Rotating before bounding: an Ising model with transverse fields on some sites on a graph of five sites and five bonds

Each site has a spin ½ with Pauli matrices X, Y, Z, and a string is a product of these. Enclose the lowest eigenvalue E₀ of
  (a) H = −2Z₁Z₂ − 2Z₂Z₃ − 2Z₂Z₄ − 2Z₃Z₄ − 2Z₄Z₅ − X₂ − 2X₃ − 2X₅
  (b) H = 3Z₁Z₂ + Z₂Z₃ + 2Z₂Z₄ + Z₃Z₄ + 3Z₄Z₅ − 2X₁ − 2X₂ − X₃
  (c) H = −3Z₁Z₂ − 3Z₂Z₃ − 3Z₂Z₄ − 3Z₃Z₄ − 3Z₄Z₅ − 2X₂ − 4X₄ − X₅

Bounds, including intermediate ones, are rounded outwards (lower ones down, upper ones up). Percentages come from the rounded numbers as printed.

(a) A sum Σ aP of mutually anticommuting strings squares to Σ a², so it is at least −√(Σ a²). Splitting the terms into such groups,
  −X₂ − 2Z₁Z₂ ≥ −√(1 + 4) = −√5
  −2X₃ − 2Z₂Z₃ ≥ −√(4 + 4) = −2√2
  −2X₅ − 2Z₄Z₅ ≥ −√(4 + 4) = −2√2
  −2Z₂Z₄ − 2Z₃Z₄ ≥ −4 (term by term)
and E₀ ≥ −4 − 4√2 − √5 ≥ −11.8930.

A unitary U = exp(iθG/2) keeps the spectrum but changes this bound, so G and θ can be chosen to improve it. A string P that anticommutes with G becomes U†PU = cP + i·sPG, where c = cos θ and s = sin θ. G = Z₂Y₃ with c = 0.6, s = −0.8 sends
  −2Z₂Z₃ → −1.2Z₂Z₃ + 1.6X₃, −2Z₃Z₄ → −1.2Z₃Z₄ + 1.6Z₂X₃Z₄, −X₂ → −0.6X₂ + 0.8Y₂Y₃, −2X₃ → −1.2X₃ − 1.6Z₂Z₃
and gives H′ = −2Z₁Z₂ − 2.8Z₂Z₃ + 0.4X₃ − 2Z₂Z₄ − 1.2Z₃Z₄ + 1.6Z₂X₃Z₄ − 2Z₄Z₅ − 0.6X₂ + 0.8Y₂Y₃ − 2X₅.

Grouping again,
  −0.6X₂ − 2.8Z₂Z₃ + 1.6Z₂X₃Z₄ ≥ −3.281
  −2Z₁Z₂ ≥ −2
  0.4X₃ − 1.2Z₃Z₄ ≥ −1.265
  0.8Y₂Y₃ − 2Z₂Z₄ ≥ −2.155
  −2X₅ − 2Z₄Z₅ ≥ −2.829
so E₀ ≥ −11.53.

For an upper bound, use the original H and take these blocks side by side (unnormalized, with Z = 1 on ↑):
  |↓↑⟩ + 7|↓↓⟩ on sites 1 and 2, with ⟨X₂⟩ = 7/25, ⟨Z₂⟩ = −24/25, ⟨Z₁Z₂⟩ = 24/25
  |↑⟩ + 4|↓⟩ on site 3, with ⟨X₃⟩ = 8/17, ⟨Z₃⟩ = −15/17
  2|↓↑⟩ + 5|↓↓⟩ on sites 4 and 5, with ⟨Z₄⟩ = −1, ⟨X₅⟩ = 20/29, ⟨Z₄Z₅⟩ = 21/29
A term's mean is the product of its parts' means in the blocks. This gives ⟨H⟩ = −2·(24/25) − 2·(−24/25)·(−15/17) − 2·(−24/25)·(−1) − 2·(−15/17)·(−1) − 2·(21/29) − 7/25 − 2·(8/17) − 2·(20/29) = −8227/725 ≤ −11.3475.

Hence −11.53 ≤ E₀ ≤ −11.3475, a gap of 1.6% of the trial energy's depth below the spectrum's mean (at 0). Numerically (uncertified) E₀ ≈ −11.3881, so the lower bound has 78% of the slack.

(b) Grouping the terms,
  −2X₁ + 3Z₁Z₂ ≥ −√(4 + 9) = −√13
  −2X₂ + 2Z₂Z₄ ≥ −√(4 + 4) = −2√2
  −X₃ + Z₂Z₃ ≥ −√(1 + 1) = −√2
  Z₃Z₄ + 3Z₄Z₅ ≥ −4 (term by term)
and E₀ ≥ −4 − 3√2 − √13 ≥ −11.8482.

G = Z₁Y₂ with c = 0.6, s = −0.8 sends
  3Z₁Z₂ → 1.8Z₁Z₂ − 2.4X₂, Z₂Z₃ → 0.6Z₂Z₃ − 0.8Z₁X₂Z₃, 2Z₂Z₄ → 1.2Z₂Z₄ − 1.6Z₁X₂Z₄, −2X₁ → −1.2X₁ + 1.6Y₁Y₂, −2X₂ → −1.2X₂ − 1.6Z₁Z₂
and gives H′ = 0.2Z₁Z₂ − 3.6X₂ + 0.6Z₂Z₃ − 0.8Z₁X₂Z₃ + 1.2Z₂Z₄ − 1.6Z₁X₂Z₄ + Z₃Z₄ + 3Z₄Z₅ − 1.2X₁ + 1.6Y₁Y₂ − X₃.
G = Y₃Z₄ with c = 0.6, s = 0.8 sends
  0.6Z₂Z₃ → 0.36Z₂Z₃ + 0.48Z₂X₃Z₄, −0.8Z₁X₂Z₃ → −0.48Z₁X₂Z₃ − 0.64Z₁X₂X₃Z₄, Z₃Z₄ → 0.6Z₃Z₄ + 0.8X₃, −X₃ → −0.6X₃ + 0.8Z₃Z₄
and gives H″ = 0.2Z₁Z₂ − 3.6X₂ + 0.36Z₂Z₃ + 0.48Z₂X₃Z₄ − 0.48Z₁X₂Z₃ − 0.64Z₁X₂X₃Z₄ + 1.2Z₂Z₄ − 1.6Z₁X₂Z₄ + 1.4Z₃Z₄ + 0.2X₃ + 3Z₄Z₅ − 1.2X₁ + 1.6Y₁Y₂.

Grouping again,
  −1.2X₁ + 0.2Z₁Z₂ − 1.6Z₁X₂Z₄ ≥ −2.01
  −3.6X₂ + 1.6Y₁Y₂ + 1.2Z₂Z₄ ≥ −4.119
  0.2X₃ − 0.48Z₁X₂Z₃ + 0.36Z₂Z₃ ≥ −0.633
  −0.64Z₁X₂X₃Z₄ + 0.48Z₂X₃Z₄ + 1.4Z₃Z₄ ≥ −1.613
  3Z₄Z₅ ≥ −3
so E₀ ≥ −11.375.

For an upper bound, use the original H and take these blocks side by side:
  |↑↑↑⟩ + 2|↑↑↓⟩ + 5|↑↓↑⟩ + 6|↑↓↓⟩ + |↓↑↑⟩ + 2|↓↑↓⟩ + 2|↓↓↑⟩ + 2|↓↓↓⟩ on sites 1, 2 and 3, with ⟨X₁⟩ = 54/79, ⟨X₂⟩ = 46/79, ⟨Z₂⟩ = −59/79, ⟨X₃⟩ = 76/79, ⟨Z₃⟩ = −17/79, ⟨Z₁Z₂⟩ = −53/79, ⟨Z₂Z₃⟩ = 5/79
  |↑↓⟩ on sites 4 and 5, with ⟨Z₄⟩ = 1, ⟨Z₄Z₅⟩ = −1
This gives ⟨H⟩ = 3·(−53/79) + 5/79 + 2·(−59/79) − 17/79 + 3·(−1) − 2·(54/79) − 2·(46/79) − 76/79 = −802/79 ≤ −10.1518.

Hence −11.375 ≤ E₀ ≤ −10.1518, a gap of 12% of the trial energy's depth below the spectrum's mean (at 0). Numerically E₀ ≈ −10.1806, so the lower bound has 98% of the slack.

(c) Grouping the terms,
  −2X₂ − 3Z₁Z₂ ≥ −√(4 + 9) = −√13
  −4X₄ − 3Z₂Z₄ ≥ −√(16 + 9) = −5
  −X₅ − 3Z₄Z₅ ≥ −√(1 + 9) = −√10
  −3Z₂Z₃ − 3Z₃Z₄ ≥ −6 (term by term)
and E₀ ≥ −11 − √10 − √13 ≥ −17.7679.

G = Z₂Y₄ with c = 0.6, s = −0.8 sends
  −3Z₂Z₄ → −1.8Z₂Z₄ + 2.4X₄, −3Z₃Z₄ → −1.8Z₃Z₄ + 2.4Z₂Z₃X₄, −3Z₄Z₅ → −1.8Z₄Z₅ + 2.4Z₂X₄Z₅, −2X₂ → −1.2X₂ + 1.6Y₂Y₄, −4X₄ → −2.4X₄ − 3.2Z₂Z₄
and gives H′ = −3Z₁Z₂ − 3Z₂Z₃ − 5Z₂Z₄ − 1.8Z₃Z₄ + 2.4Z₂Z₃X₄ − 1.8Z₄Z₅ + 2.4Z₂X₄Z₅ − 1.2X₂ + 1.6Y₂Y₄ − X₅.
G = Y₂X₄Z₅ with c = 0.6, s = −0.8 sends
  −3Z₁Z₂ → −1.8Z₁Z₂ + 2.4Z₁X₂X₄Z₅, −3Z₂Z₃ → −1.8Z₂Z₃ + 2.4X₂Z₃X₄Z₅, −1.8Z₃Z₄ → −1.08Z₃Z₄ − 1.44Y₂Z₃Y₄Z₅, 2.4Z₂Z₃X₄ → 1.44Z₂Z₃X₄ − 1.92X₂Z₃Z₅, −1.8Z₄Z₅ → −1.08Z₄Z₅ − 1.44Y₂Y₄, 2.4Z₂X₄Z₅ → 1.44Z₂X₄Z₅ − 1.92X₂, −1.2X₂ → −0.72X₂ − 0.96Z₂X₄Z₅, 1.6Y₂Y₄ → 0.96Y₂Y₄ − 1.28Z₄Z₅, −X₅ → −0.6X₅ + 0.8Y₂X₄Y₅
and gives H″ = −1.8Z₁Z₂ + 2.4Z₁X₂X₄Z₅ − 1.8Z₂Z₃ + 2.4X₂Z₃X₄Z₅ − 5Z₂Z₄ − 1.08Z₃Z₄ − 1.44Y₂Z₃Y₄Z₅ + 1.44Z₂Z₃X₄ − 1.92X₂Z₃Z₅ − 2.36Z₄Z₅ − 0.48Y₂Y₄ + 0.48Z₂X₄Z₅ − 2.64X₂ − 0.6X₅ + 0.8Y₂X₄Y₅.

Grouping again,
  −2.64X₂ + 1.44Z₂Z₃X₄ − 5Z₂Z₄ ≥ −5.835
  −1.8Z₁Z₂ − 1.92X₂Z₃Z₅ − 1.44Y₂Z₃Y₄Z₅ ≥ −3
  −1.8Z₂Z₃ + 2.4Z₁X₂X₄Z₅ ≥ −3
  −1.08Z₃Z₄ − 0.48Y₂Y₄ + 0.8Y₂X₄Y₅ ≥ −1.428
  −0.6X₅ + 0.48Z₂X₄Z₅ + 2.4X₂Z₃X₄Z₅ − 2.36Z₄Z₅ ≥ −3.453
so E₀ ≥ −16.716.

For an upper bound, use the original H and take these blocks side by side:
  |↑⟩ on site 1, with ⟨Z₁⟩ = 1
  7|↑⟩ + |↓⟩ on site 2, with ⟨X₂⟩ = 7/25, ⟨Z₂⟩ = 24/25
  |↑⟩ on site 3, with ⟨Z₃⟩ = 1
  5|↑⟩ + |↓⟩ on site 4, with ⟨X₄⟩ = 5/13, ⟨Z₄⟩ = 12/13
  5|↑⟩ + |↓⟩ on site 5, with ⟨X₅⟩ = 5/13, ⟨Z₅⟩ = 12/13
This gives ⟨H⟩ = −3·(24/25) − 3·(24/25) − 3·(24/25)·(12/13) − 3·(12/13) − 3·(12/13)·(12/13) − 2·(7/25) − 4·(5/13) − 5/13 ≤ −16.2269.

Hence −16.716 ≤ E₀ ≤ −16.2269, a gap of 3.0% of the trial energy's depth below the spectrum's mean (at 0). Numerically E₀ ≈ −16.2688, so the lower bound has 91% of the slack.